Boundary terms in a cluster bound for the t–J model on a two-dimensional net with 8-rings and three sites per cell at n = 2/3

Spin-½ electrons move on an infinite two-dimensional lattice with sites A, B and C in each cell, and the operators c are projected so that no site is doubly occupied. Each cell's bonds, with the far end's cell offset in brackets, are of three types:
  α: A–B, C–A(0,1)
  β: B–C
  γ: A–A(1,1)
Coordination numbers are 4 for A, and 2 for B and C.

  H = Σ_bonds [−t T_ij + J(S_i·S_j − (1/4) n_i n_j)],

with T_ij = Σ_σ (c†_iσ c_jσ + h.c.), n_i = n_i↑ + n_i↓ and S_i the spin at i. Here t = 1 and J = 0.4. There are n = 2/3 electrons per site, or 2 per cell, and e is the ground-state energy per site.

Take the cluster A00 B00 C00 A01 A11, with sites numbered 1 to 5 in that order. Sites are named by position, so B10 is site B of cell (1,0). Which equalities between the means of equivalent operators raise its lower bound on e most, starting from equal weights?

Bounds are rounded outwards (lower ones down, upper ones up). Gaps and percentages come from the printed numbers.

Averaging a ground state over the lattice's symmetries keeps its energy and gives equivalent terms equal means. The equivalent sites are B ~ C. So if a cluster operator h has the same total coefficient, for each type of term, as one cell of H − μ Σ n_i, then 3e − 2μ = ⟨h⟩, which is at least the lowest level λ of h over all sectors of particle number and Sᶻ. Each bound has its own best μ, and a cluster's means refer to a mixture of the lowest states of h with the right density. The cluster has the bonds α 12 34, β 23, γ 15. Equal weights give
  h = −(T_12 + T_15 + T_23 + T_34) + 0.4(S_1·S_2 + S_1·S_5 + S_2·S_3 + S_3·S_4) − 0.1(n_1 n_2 + n_1 n_5 + n_2 n_3 + n_3 n_4) − μ[(1/3)(n_1 + n_4 + n_5) + (n_2 + n_3)],
and e ≥ −0.9614 at μ ≈ 1.14. The largest sector has 30 states. Some of the means that should agree are (uncertified)
  T_12 0.472, T_34 0.804;
  S_1·S_2 −0.161, S_3·S_4 −0.096;
  n_1 n_2 0.362, n_3 n_4 0.154;
  n_1 0.522, n_4 0.461, n_5 0.582;
  n_2 0.795, n_3 0.684.

Upper bounds come from trial states. Uncorrelated sites, filled at random, have energy −8/135. A Fermi sea with one fixed spin direction on each site (a net spin of 0.33 per site) gives e ≤ −0.6226. Separate strips holding 15/16 of the bonds, in matrix-product states of bond dimension 120, give e ≤ −0.7086. A gap is the distance from a lower bound to −0.7086, relative to the energy −8/135 + 0.7086 ≈ 0.6493 gained over the uncorrelated sites.

If operators F and G are equivalent in the lattice, a multiple of F − G may be added to h, and the best one forces ⟨F⟩ = ⟨G⟩. We write S_ij = ½ c†_i σ c_j + h.c. (σ being the Pauli matrices). For the five types of operator whose means disagree most, among simple ones on up to three orbitals, imposing just the most violated relation gives
  n_2 T_34 − n_3 T_12, with mean 0.374: e ≥ −0.9439;
  T_34 − T_12, with mean 0.332: e ≥ −0.9456;
  S_3·S_12 − S_2·S_34, with mean 0.236: e ≥ −0.9507;
  n_3 T_24 − n_2 T_13, with mean 0.217: e ≥ −0.9577;
  n_1 n_2 − n_3 n_4, with mean 0.208: e ≥ −0.9549.
Each step below makes such trials and keeps the best, reoptimizing all coefficients. An arrow is a translation, and ~ another symmetry.
step | F | G | their sites | ⟨F⟩, ⟨G⟩ before | both after | lower bound | its rise as a share of the starting gap
1 | n_2 T_34 | n_3 T_12 | B00 C00 A01 ~ C00 A00 B00 | 0.716, 0.342 | 0.498 | −0.9439 | 6.9%
2 | S_2·S_13 | S_3·S_24 | B00 A00 C00 ~ C00 B00 A01 | −0.169, −0.270 | −0.203 | −0.9398 | 1.6%
3 | n_5 | n_1 | A11 → A00 | 0.670, 0.553 | 0.592 | −0.9367 | 1.2%
4 | n_4 T_13 | n_1 T_24 | A01 A00 C00 ~ A00 B00 A01 | 0.190, 0.139 | 0.165 | −0.9363 | 0.2%
5 | S_3·S_12 | S_2·S_34 | C00 A00 B00 ~ B00 C00 A01 | −0.207, −0.225 | −0.216 | −0.9359 | 0.2%
6 | n_4 S_2·S_3 | n_1 S_2·S_3 | A01 B00 C00 ~ A00 B00 C00 | −0.062, −0.068 | −0.066 | −0.9358 | 0.04%
7 | S_4·S_13 | S_1·S_24 | A01 A00 C00 ~ A00 B00 A01 | −0.003, −0.008 | −0.005 | −0.9357 | 0.04%

Steps 1, 2, 4, 5, 6 and 7 bring in operators that h did not contain. Rounded to three decimals, the final certificate, at μ = 0.699, adds to h
  0.19(n_2 T_34 − n_3 T_12) + 0.308(S_2·S_13 − S_3·S_24) + 0.167(n_5 − n_1) + 0.155(n_4 T_13 − n_1 T_24) + 0.11(S_3·S_12 − S_2·S_34) + 0.146(n_4 S_2·S_3 − n_1 S_2·S_3) + 0.089(S_4·S_13 − S_1·S_24).
With 0, 1, 2, … electrons the lowest levels are about 0.00, −2.29, −3.91, −4.205, −4.205, −3.27. The proved minimum gives e ≥ [−4.2051 + 0.699 × 2]/3 = −0.9357.

Optimizing the weights of H's terms imposes 6 relations and gives −0.9360. Whole families add to that:
family | more relations | lower bound | share of that gap closed
+ n_k S_i·S_j | 6 | −0.9356 | 0.2%
+ S_k·S_ij | 6 | −0.9356 | 0.2%
+ n_k T_ij | 6 | −0.9358 | 0.1%
+ the families on up to two orbitals together | 3 | −0.9358 | 0.1%
+ the families on up to three orbitals together | 23 | −0.9356 | 0.2%
The single families' largest mismatches at the optimized weights are n_4 S_2·S_3 −0.060 against n_1 S_2·S_3 −0.068; S_4·S_23 −0.165 against S_1·S_23 −0.175; n_2 T_13 0.163 against n_3 T_24 0.157.
The families T_ij, n_i n_j, n_k n_i n_j and S_i·S_j, with five relations in all, gain next to nothing alone and have no row. The last row took <0.1 s from a warm start, and the seven chosen relations reach 99.6% of its gain over their starting point.

The gap 0.2270 of the best bound splits among the terms of H by the difference of their uncertified means:
term | coefficient per site | mean in the bound | in the best trial state | part of the gap
T_ij on α bonds | −2/3 | 0.6135 | 0.4435 | 0.1133
S_i·S_j on α bonds | 4/15 | −0.1856 | −0.1219 | 0.0170
n_i n_j on α bonds | −1/15 | 0.3289 | 0.3993 | −0.0047
T_ij on β bonds | −1/3 | 0.4658 | 0.5767 | −0.0370
S_i·S_j on β bonds | 2/15 | −0.1931 | −0.1827 | 0.0014
n_i n_j on β bonds | −1/30 | 0.4389 | 0.3672 | 0.0024
T_ij on γ bonds | −1/3 | 0.6959 | 0.3037 | 0.1307
S_i·S_j on γ bonds | 2/15 | −0.1455 | −0.0745 | 0.0095
n_i n_j on γ bonds | −1/30 | 0.2424 | 0.4132 | −0.0057
These approximate parts add up to 0.2269.

Result: −0.9356 ≤ e ≤ −0.7086, a gap of 35%. The lower bound comes from adding the family n_k S_i·S_j, by a separate certificate that is not shown. The best mean-field energy found, −0.6226, is too high by 0.0860 to 0.3130.